Barta bounds for the 7gπ level of LiH³⁺ at R = 3

An electron in ℝ³ has H = −½Δ − 3/r_A − 1/r_B in atomic units, with A and B fixed 3 apart. With ξ = (r_A+r_B)/3 and η = (r_B−r_A)/3, 7gπ is ρe^(iφ)f(ξ)g(η), in cylindrical ρ and φ, where f has 2 nodes and g has 3 nodes. We enclose its energy E without any integral.

Bounds are rounded outwards (lower ones down, upper ones up). Gaps come from the printed bounds.

For E = −(2/9)p², 2r_Ar_B(H−E) acts on fg as the sum of
X = −(ξ²−1)∂² − 4ξ∂ + p²(ξ²−1) − 12ξ and Y = −(1−η²)∂² + 4η∂ + p²(1−η²) − 6η.
X's third eigenvalue α and Y's fourth β grow with p and cancel at 7gπ, so α + β ≥ 0 at some p proves E ≥ −(2/9)p². Barta's inequality, applied between the nodes, keeps them within the ranges of Xf/f and Yg/g for trial functions with the right numbers of nodes. These ratios have poles unless Xf and Yg vanish at the nodes.

From below, take p = 0.8669, t = (ξ−1)/(ξ+1) in [0,1), and f = (ξ+1)^(4.9213) e^(−0.8669ξ)h(t). Then Xf/f has the term (1.7338×6.9213 − 12)ξ ≥ 0.00014994, and the rest is −18.3751 − 29.1405t − [t(1−t)²h″ + (2 + 4.375t − 9.8426t²)h′]/h. Put h = (t−0.6262)(t−0.78073)exp(∫v dt) with v ≈ 1.9991 − 0.8896t, which makes Xf vanish at 0.6262 and 0.78073. That makes the rest
−16.6177 − 10.8271t + 20.7285t² − 16.2093t³ + 5.1396t⁴ − 0.7914t⁵,
whose turning and end values are −16.6177 at t = 0, −18.5792 at 0.49, −18.4651 at 0.82 and −18.5775 at 1. Adding the ξ term's 0.00014994, α ≥ −18.580.
Put g = (η+0.5572)(η−0.1482)(η−0.7297)exp(∫v dη) with v = ℓ + (η+0.5572)(η−0.1482)(η−0.7297)(0.0002), where ℓ ≈ 0.5998 + 0.0364η − 0.0031η² has the least degree that makes Yg vanish at −0.5572, 0.1482 and 0.7297. Then Yg/g = 0.7515 − 6η − 0.7515η² − (1−η²)(0.3961 + 0.0373η − 0.0019η² + (9×10⁻⁶)η³ + (2×10⁻⁵)η⁴ − (1×10⁻⁶)η⁵ + (4×10⁻⁸)η⁶) + 4η(0.5998 + 0.0364η − 0.0032η² + 0.0002η³) − (−18.2299 − 3.6356η − 0.2152η² + 0.0189η³ − 0.0012η⁴), the last bracket coming from differentiating the factor (η+0.5572)(η−0.1482)(η−0.7297). That is
18.5853 − 0.0025η + 0.0071η² + 0.0057η³ + (9×10⁻⁵)η⁴ + (1×10⁻⁵)η⁵ + (2×10⁻⁵)η⁶ − (1×10⁻⁶)η⁷ + (4×10⁻⁸)η⁸,
whose turning and end values are 18.5894 at η = −1, 18.5852 at 0.15 and 18.5957 at 1. So β ≥ 18.585, α + β ≥ 0.005, and E ≥ −(2/9)(0.8669)² ≥ −0.16701. Here and below, coefficients are shown rounded, but each step and value uses the exact ones.

From above, take p = 0.8598, and f = (ξ+1)^(4.9783) e^(−0.8598ξ)h(t). Then Xf/f has the term (1.7196×6.9783 − 12)ξ ≤ −0.00011532, and the rest is −18.5173 − 29.7618t − [t(1−t)²h″ + (2 + 4.5174t − 9.9566t²)h′]/h. Put h = (t−0.6332)(t−0.7838)exp(∫v dt) with v ≈ 2.8982 − 2.1396t, which makes Xf vanish at 0.6332 and 0.7838. That makes the rest
−18.6035 − 11.1739t + 40.7986t² − 48.3882t³ + 21.5586t⁴ − 4.5781t⁵,
whose turning and end values are −18.6035 at t = 0, −19.5604 at 0.20, −18.6002 at 0.66 and −20.3864 at 1. Adding the ξ term's −0.00011532, α ≤ −18.600.
Put g = (η+0.5571)(η−0.1481)(η−0.7296)exp(∫v dη) with v = ℓ + (η+0.5571)(η−0.1481)(η−0.7296)(0.0002), where ℓ ≈ 0.5995 + 0.0343η − 0.0025η² has the least degree that makes Yg vanish at −0.5571, 0.1481 and 0.7296. Then Yg/g = 0.7393 − 6η − 0.7393η² − (1−η²)(0.3936 + 0.0360η − 0.0013η² + (7×10⁻⁵)η³ + (2×10⁻⁵)η⁴ − (1×10⁻⁶)η⁵ + (4×10⁻⁸)η⁶) + 4η(0.5995 + 0.0342η − 0.0025η² + 0.0002η³) − (−18.2385 − 3.6296η − 0.2029η² + 0.0151η³ − 0.0012η⁴)
= 18.5842 − 0.0084η − 0.0046η² + 0.0107η³ + 0.0007η⁴ + (7×10⁻⁵)η⁵ + (2×10⁻⁵)η⁶ − (1×10⁻⁶)η⁷ + (4×10⁻⁸)η⁸,
whose turning and end values are 18.5780 at η = −1, 18.5862 at −0.39, 18.5798 at 0.65 and 18.5827 at 1. So β ≤ 18.587, α + β ≤ −0.013, and E ≤ −(2/9)(0.8598)² ≤ −0.1642.

At p = 0.8669, α's floor −18.580 becomes −20.94 with the node 0.6262 at 0.6162, −29.98 with the node 0.6262 at 0.6362, −47.76 with the node 0.78073 at 0.77073 and −24.81 with the node 0.78073 at 0.79073. At p = 0.8669, β's floor 18.585 becomes 15.91 with the node −0.5572 at −0.6072, 13.00 with the node −0.5572 at −0.5072, 14.87 with the node 0.1482 at 0.0982, 14.68 with the node 0.1482 at 0.1982, 9.11 with the node 0.7297 at 0.6797, 13.41 with the node 0.7297 at 0.7797 and 18.584 without the coefficient 0.0002. Without (ξ+1)^(4.9213), Xf/f would fall like −8.5324ξ and give no bound.

Tuning p, the nodes and the polynomials in the two exponents, of the listed degrees in t and η, gives these bounds on E. It starts from a fit to the finite-difference results below. The slack is how far the floors lie under α and β at the true p.
degrees | lower | upper | gap/(−E) | slack under α, β | time
2, 3 | −0.1670 | −0.1643 | 1.6% | 0.09, 0.0004 | 0.1 s
2, 4 | −0.1670 | −0.1643 | 1.6% | 0.09, 1×10⁻⁶ | 0.1 s
3, 5 | −0.16652 | −0.16590 | 0.37% | 0.01, <10⁻⁶ | 0.1 s
3, 6 | −0.16652 | −0.16590 | 0.37% | 0.01, <10⁻⁶ | 0.2 s
4, 7 | −0.166476 | −0.166393 | 0.050% | 0.005, <10⁻⁶ | 0.2 s
5, 9 | −0.166455 | −0.166429 | 0.016% | 0.0007, <10⁻⁶ | 0.2 s
6, 11 | −0.1664516 | −0.1664468 | 0.0029% | 0.0003, <10⁻⁶ | 0.5 s

Finite differences, uncertified, give E ≈ −0.166450 and α = −β ≈ −18.59, with f vanishing at t ≈ 0.627 and 0.781 and g vanishing at η ≈ −0.557, 0.148 and 0.730.